Barta's bound for the XY model on a 2×4 grid

For 8 spins 1/2, H = Σ (SᵢˣSⱼˣ + SᵢʸSⱼʸ) over 10 bonds: 1–2, 1–5, 2–3, 2–6, 3–4, 3–7, 4–8, 5–6, 6–7, 7–8. Bound the lowest energy E with total Sᶻ = 0, and the step from E to the lowest energy with Sᶻ = 1.

Bounds are rounded outwards (lower ones down, upper ones up) unless marked “about”, and the stars' minima are rounded down. Errors and the step's range come from the printed bounds.

Rotating the sublattice {1,3,6,8} by π about z (Marshall) makes every exchange element −1/2, so E ≥ min Hψ/ψ for any ψ > 0 on the 70 configurations with 4 spins down. If a counts antiparallel bonds, ψ = 1 has Hψ/ψ = −0.5a. As a is at most 10 and averages 10×2×4×4/(8×7) = 40/7, −5 ≤ E ≤ −2.857.

Take ψ = tᵃ with t = 1.18. Exchanging an antiparallel bond's spins adds −½t^(the change in a) to the diagonal energy. The worst configuration at each a:
a | configurations | down spins of the worst | Hψ/ψ
10 | 2 | {2,4,5,7} | −½(2t⁻² + 4t⁻³ + 4t⁻⁴) ≥ −2.968
8 | 6 | {1,4,6,7} | −½(2 + 4t⁻¹ + 2t⁻²) ≥ −3.414
7 | 8 | {2,3,5,7} | −½(t³ + t + t⁻¹ + 3t⁻² + t⁻³) ≥ −3.217
6 | 20 | {3,4,5,6} | −½(2t² + 4) ≥ −3.393
5 | 24 | {1,3,4,5} | −½(t³ + 2t² + t + 1) ≥ −3.304
4 | 8 | {1,2,3,4} | −½(2t⁴ + 2t²) ≥ −3.332
2 | 2 | {1,2,5,6} | −½(2t⁴) ≥ −1.939
So E ≥ −3.414. Raising t worsens the row a = 6, and lowering it a = 8. Numerically, those values of a hold 28% and 21% of the true state's weight.

For comparison, a star of d bonds with Sᶻ = m has its lowest level at −Δ/4 − ½√((d+1)²/4 + (Δ² − 1)m²) if |m| ≤ (d − 1)/2, where Δ = 0 is the zz coupling. Its polarized states, at Δd/4, lie higher. H is the sum of the stars of 2 and 3 bonds around {1,3,6,8}, with the minima −½√(1.5² − 1×0.5²) and −4/4, so E ≥ −2×0.708 − 2×1 = −3.416.

The eigenvector certifies −3.13728 ≤ E ≤ −3.13727. Barta's and Rayleigh's bounds, each optimized, with parameters counted after symmetry and errors relative to that upper end:
  tᵃ (1 parameter): −3.403 (8.5%) and −3.068 (2.2%)
  a factor per bond (4 parameters): −3.379 (7.7%) and −3.093 (1.4%)
  + pairs at distance 2 (7 parameters): −3.191 (1.7%) and −3.1362 (0.034%)
  + all pairs (8 parameters): −3.188 (1.6%) and −3.13633 (0.030%)
Rayleigh's best t is about 1.199, and at its unrounded value Barta's bound is about −3.5.

With 3 spins down, such functions give [−2.908, −2.88128]. So by them alone the step lies between −2.908 + 3.13633 = 0.22833 and −2.88128 + 3.188 = 0.30672. That sector's eigenvector certifies [−2.88193, −2.88192], and the two eigenvectors narrow the difference to [0.25534, 0.25536].